The order of the levels of the Morse potential

In the continuum in three dimensions, H = −∇² + V(r) (ħ = 1, mass ½), with V(r) = 20(2e^(−2r) − 2e^(−r)). A level's label starts with its number of radial nodes plus one. In what order do the lowest levels come, and how short a proof does each step have?

Bounds are rounded outwards (lower ones down, upper ones up), and each staircase's heights away from the curve that it bounds, sometimes with an extra margin. Gaps between levels come from the printed numbers.

At a fixed energy ε, the reduced radial function obeys w″ = Qw, with Q = ℓ(ℓ + 1)/r² + (V − ε). By Sturm's theorem its zeros count the sector's levels below ε, and raising Q can only remove zeros. So a staircase above Q can prove that one level is below ε, and a staircase below Q that the next is above. The table lists consecutive levels from a validated integration, with the running number of states, not counting spin. It then gives the gap to the next level, between the middles of their intervals and relative to the lower one's binding energy, a separating ε, and the fewest steps found for the two staircases, with at most 60 each and round radii.

level | E between | states | gap | ε | steps
1s | −6.749 and −6.748 | 1 | 33% | −5.6 | 6 + 3
1p | −4.492 and −4.491 | 4 | 48% | −3.4 | 8 + 4
2s | −2.3508 and −2.3507 | 5 | 3.7% | – | none found
1d | −2.2638 and −2.2637 | 10 | 54% | −1.7 | 10 + 8
2p | −1.050 and −1.049 | 13 | 58% | −0.7 | 18 + 9
1f | −0.4435 and −0.4434 | 20 | 44% | −0.35 | 31 + 34
3s | −0.2486 and −0.2485 | 21 | 75% | −0.15 | 34 + 33
2d | −0.06140 and −0.06139 | 26 | – | – | –

Two of these pairs of staircases are written out below. On a step of height ±k², let a be k times its length. Then y = w′/w becomes k(y + k tanh a)/(k + y tanh a) for +k², and k(y − k tan a)/(k + y tan a) for −k². w starts at zero, and the last step adds a zero if it's entered with y < −k. A wall is an infinitely high step, which starts w at zero or ends the count. Each row gives the radius where a step ends, its height (proved in interval arithmetic), a, the new y and the zeros so far. The proof itself uses unrounded a and y.

For 1d < −1.7, Q = 6/r² + 1.7 − 40e^(−r) + 40e^(−2r), and a staircase above Q must give at least one zero:
r | height | a | y | zeros
0.45 | wall | – | ∞ | 0
0.7 | 22.09 | 1.175 | 5.691 | 0
0.9 | 3.95 | 0.3975 | 3.094 | 0
1.1 | −0.54 | 0.1470 | 1.839 | 0
1.7 | −2.19 | 0.8879 | 0.007846 | 0
1.95 | −1.6 | 0.3162 | −0.4052 | 0
2.25 | −0.88 | 0.2814 | −0.7729 | 0
2.65 | −0.07 | 0.1058 | −1.162 | 0
3.5 | 1.02 | 0.8585 | −2.294 | 0
∞ | 1.79 | – | k ≈ 1.338 | 1

For 2p > −1.7, Q = 2/r² + 1.7 − 40e^(−r) + 40e^(−2r), and a staircase below Q must give at most one zero:
r | height | a | y | zeros
0.39 | 6.1 | 0.9632 | 3.312 | 0
0.6 | −2.65 | 0.3419 | 1.585 | 0
1.85 | −5.61 | 2.961 | 2.300 | 1
2.2 | −3.02 | 0.6082 | 0.5672 | 1
2.5 | −1.83 | 0.4058 | −0.01190 | 1
2.85 | −1 | 0.3500 | −0.3786 | 1
3.4 | −0.24 | 0.2694 | −0.6533 | 1
∞ | 0.58 | – | k ≈ 0.7616 | 1

For 2p < −0.7, Q = 2/r² + 0.7 − 40e^(−r) + 40e^(−2r), and a staircase above Q must give at least two zeros:
r | height | a | y | zeros
0.175 | wall | – | ∞ | 0
0.32 | 60.62 | 1.129 | 9.604 | 0
0.44 | 12.28 | 0.4205 | 5.264 | 0
0.56 | 1.87 | 0.1641 | 3.374 | 0
0.68 | −2.71 | 0.1975 | 2.159 | 0
0.82 | −4.97 | 0.3121 | 1.097 | 0
1.25 | −6.18 | 1.069 | −1.903 | 0
1.45 | −5.53 | 0.4703 | −5.265 | 0
2.1 | −3.14 | 1.152 | 1.630 | 1
2.3 | −2.53 | 0.3181 | 0.8270 | 1
2.5 | −1.99 | 0.2821 | 0.3574 | 1
2.7 | −1.53 | 0.2474 | 0.04190 | 1
2.9 | −1.14 | 0.2135 | −0.1880 | 1
3.1 | −0.81 | 0.1800 | −0.3657 | 1
3.4 | −0.41 | 0.1921 | −0.5515 | 1
3.8 | −0.03 | 0.06928 | −0.7233 | 1
4.5 | 0.36 | 0.4200 | −0.9304 | 1
∞ | 0.72 | – | k ≈ 0.8485 | 2

For 1f > −0.7, Q = 12/r² + 0.7 − 40e^(−r) + 40e^(−2r), and a staircase below Q must give no zeros:
r | height | a | y | zeros
0.81 | 9.11 | 2.445 | 3.064 | 0
1.05 | 2.48 | 0.3780 | 2.134 | 0
1.3 | −0.13 | 0.09014 | 1.369 | 0
2.15 | −1.13 | 0.9036 | 0.007435 | 0
2.45 | −0.83 | 0.2733 | −0.2474 | 0
2.75 | −0.46 | 0.2035 | −0.4188 | 0
3.2 | −0.11 | 0.1492 | −0.5786 | 0
3.9 | 0.3 | 0.3834 | −0.6164 | 0
∞ | 0.69 | – | k ≈ 0.8307 | 0